Stretching zero-point energy of 3-bromopropene

Consider the 8 bonds of 3-bromopropene (SMILES C=CCBr), with the dihedral Br–C–C–C near 115°, leaving out all other motion: 1 is C–Br (1.991 Å, a = 1.59 Å⁻¹); 2 is C–C (1.488 Å, a = 1.78 Å⁻¹); 3 is C–C (1.337 Å, a = 1.84 Å⁻¹); 4 is C–H (1.098 Å, a = 1.96 Å⁻¹); 5 is C–H (1.097 Å, a = 1.95 Å⁻¹); 6 is C–H (1.096 Å, a = 1.92 Å⁻¹); 7 is C–H (1.093 Å, a = 1.91 Å⁻¹); 8 is C–H (1.095 Å, a = 1.92 Å⁻¹). With Δrᵢ a bond's extension and aᵢ its Morse parameter, let xᵢ = aᵢΔrᵢ ∈ ℝ, pᵢ = −i∂/∂xᵢ and yᵢ = 1 − exp(−xᵢ). Wilson's kinetic matrix and B3LYP/def2-SVP force constants, rounded and without couplings under 0.4%, give symmetric matrices g and f. In cm⁻¹, H = p·gp + y·fy, with

p·gp = 4.09p₁² + 8.9p₂² + 9.51p₃² + 69.7p₄² + 68.9p₅² + 66.8(p₆² + p₈²) + 66.1p₇² − 2.9p₁p₂ − 2.1p₁p₄ − 2.4p₁p₅ − 5.1(p₂p₃ + p₃p₇) − 3.8(p₂p₄ + p₂p₅) − 4.2p₂p₆ − 5p₃p₆ − 5.2p₃p₈ − 3.6p₄p₅ − 4.7p₇p₈,
y·fy = 23100y₁² + 39600y₂² + 73200y₃² + 35200y₄² + 35900y₅² + 37500y₆² + 38800y₇² + 37900y₈² + 5800y₁y₂ − 1200y₁y₃ + 780y₁y₄ + 490y₁y₅ + 4900y₂y₃ + 1200y₂y₄ + 740y₂y₅ + 1000y₂y₆ + 1100(y₃y₆ + y₃y₈) + 800y₃y₇.

Bound its lowest eigenvalue E. All claims are about this model, not about experiment.

Bounds, including any figure marked "at least", are rounded outwards (lower ones down, upper ones up); within lower bounds, ε and d·η/2 are rounded up, and the bonds' energies down. The percentages below come from the printed numbers.

Uncoupled, each bond would be a Morse oscillator with energy √(gᵢᵢfᵢᵢ) − gᵢᵢ/4, in all 306.352 + 591.442 + 831.968 + 1548.921 + 1555.515 + 1566.019 + 1584.937 + 1574.438 = 9559.592. Since |2gᵢⱼpᵢpⱼ| ≤ ε(gᵢᵢpᵢ² + gⱼⱼpⱼ²) for ε = |gᵢⱼ|/√(gᵢᵢgⱼⱼ), and likewise for f, paying for the cross terms leaves the shares (0.624, 0.24, 0.416, 0.834, 0.825, 0.813, 0.862, 0.86) of the gᵢᵢ and (0.866, 0.818, 0.909, 0.969, 0.981, 0.976, 0.992, 0.989) of the fᵢᵢ. So E ≥ 225.31 + 262.5 + 512.07 + 1393.56 + 1400.66 + 1396.27 + 1466.65 + 1453.06 = 8110.08, and with one quantum in bond 1 the next level is at least 8556.88.

Completing a square with any vector field F(x) gives p·gp ≥ div F − F·g⁻¹F. Take F = N(y − η) for a matrix N with diagonal d, so that div F = Σdᵢ(1 − yᵢ), and put η = f⁻¹d/2. What remains is a quadratic form, and

E ≥ tr N − d·η/2 whenever f − Nᵀg⁻¹N ⪰ 0.

For N = diag(206.9, 344.5, 543.5, 1472.4, 1470.7, 1458, 1500.2, 1490.3) that matrix has the pivots 11700, 23500, 36400, 3260, 2530, 2960, 2950, 3.00, and E ≥ 8486.5 − 75.35. The choice N = √(gf) makes the matrix vanish. Its trace is half the sum of the harmonic frequencies 588.1, 1094.8, 1673.2, 3097.9, 3142.4, 3170.7, 3180.2, 3249.6, which before their rounding is at least 9598.43. It has d = (297.60, 573.66, 819.22, 1565.53, 1571.96, 1580.84, 1600.02, 1589.60) and η = (0.00525, 0.00575, 0.00502, 0.0221, 0.0218, 0.0209, 0.0206, 0.0209), whose unrounded values give d·η/2 ≤ 88.51.

From above, take the product of exp(−bᵢ(1 − mᵢ)xᵢ + bᵢyᵢ), with b = (75.15, 66.7, 87.73, 22.47, 22.83, 23.69, 24.23, 23.82) and means ⟨y⟩ = m = (0.00543, 0.00598, 0.00512, 0.0221, 0.0218, 0.0209, 0.0206, 0.0209). Its energy is 4736.00 (kinetic) + 4736.07 (variances) + 88.83 (m·fm). Ritz's method multiplies it by polynomials in y. Each distance below is to the best opposite bound, 9509.92 or 9510.09, relative to the anharmonic correction 88.51.

method | bound | distance | time
N diagonal | ≥ 8411.15 | 1240% | 40 ms
N on bonds that meet (32 entries) | ≥ 9486.6 | 27% | 60 ms
N full (64 entries) | ≥ 9509.92 | 0.19% | 50 ms
degree 0 (1 function) | ≤ 9561.0 | 58% | 60 ms
degree 2 (45 functions) | ≤ 9512.4 | 2.8% | 70 ms
degree 4 (495 functions) | ≤ 9510.19 | 0.31% | 100 ms
degree 6 (3003 functions) | ≤ 9510.09 | 0.19% | 300 ms

Temple's inequality cannot start, since 8556.88 is 953 below the trial energy. So 9509.92 ≤ E ≤ 9510.09 for 3-bromopropene, and the uncoupled value is too high by at least 49.

Forcing some entries of N to zero, and maximizing its trace again, shows what the 5 kinds of pair with the largest |NᵢⱼNⱼᵢ| are worth; the loss is the fall in the lower bound. Couplings are relative to the geometric mean of the diagonal, and the correlation of the y's is the Ritz state's.

pairs | bonds | in g | in f | correlation | loss
(2,3) | C–C, C–C | −0.277 | 0.046 | −0.166 | 160
(3,7) | C–C, C–H | −0.102 | 0.008 | −0.053 | 97
(3,8) | C–C, C–H | −0.103 | 0.010 | −0.055 | 95
(3,6) | C–C, C–H | −0.099 | 0.010 | −0.053 | 96
(2,6) | C–C, C–H | −0.086 | 0.013 | −0.046 | 61

For other masses, recalculate the full N, and the Ritz value at degree 6 with b and m adapted to the new g. A deuteron on bond 4 makes g₄₄ = 37.6 and 9099.94 ≤ E ≤ 9100.12. A deuteron on bond 5 makes g₅₅ = 37.12 and 9097.32 ≤ E ≤ 9097.50. A deuteron on bond 6 makes g₆₆ = 35.99 and 9092.48 ≤ E ≤ 9092.66. A deuteron on bond 7 makes g₇₇ = 35.61 and 9088.99 ≤ E ≤ 9089.17. A deuteron on bond 8 makes g₈₈ = 35.99 and 9091.77 ≤ E ≤ 9091.95. In this model deuterium therefore prefers bond 7 (C–H), by at least 2.6 cm⁻¹.

Gaps and ratios use the printed bounds unless stated. Intermediate decimals and uncertified values are each rounded from full precision. The final lower bound is that of the full N, kept to eight decimals.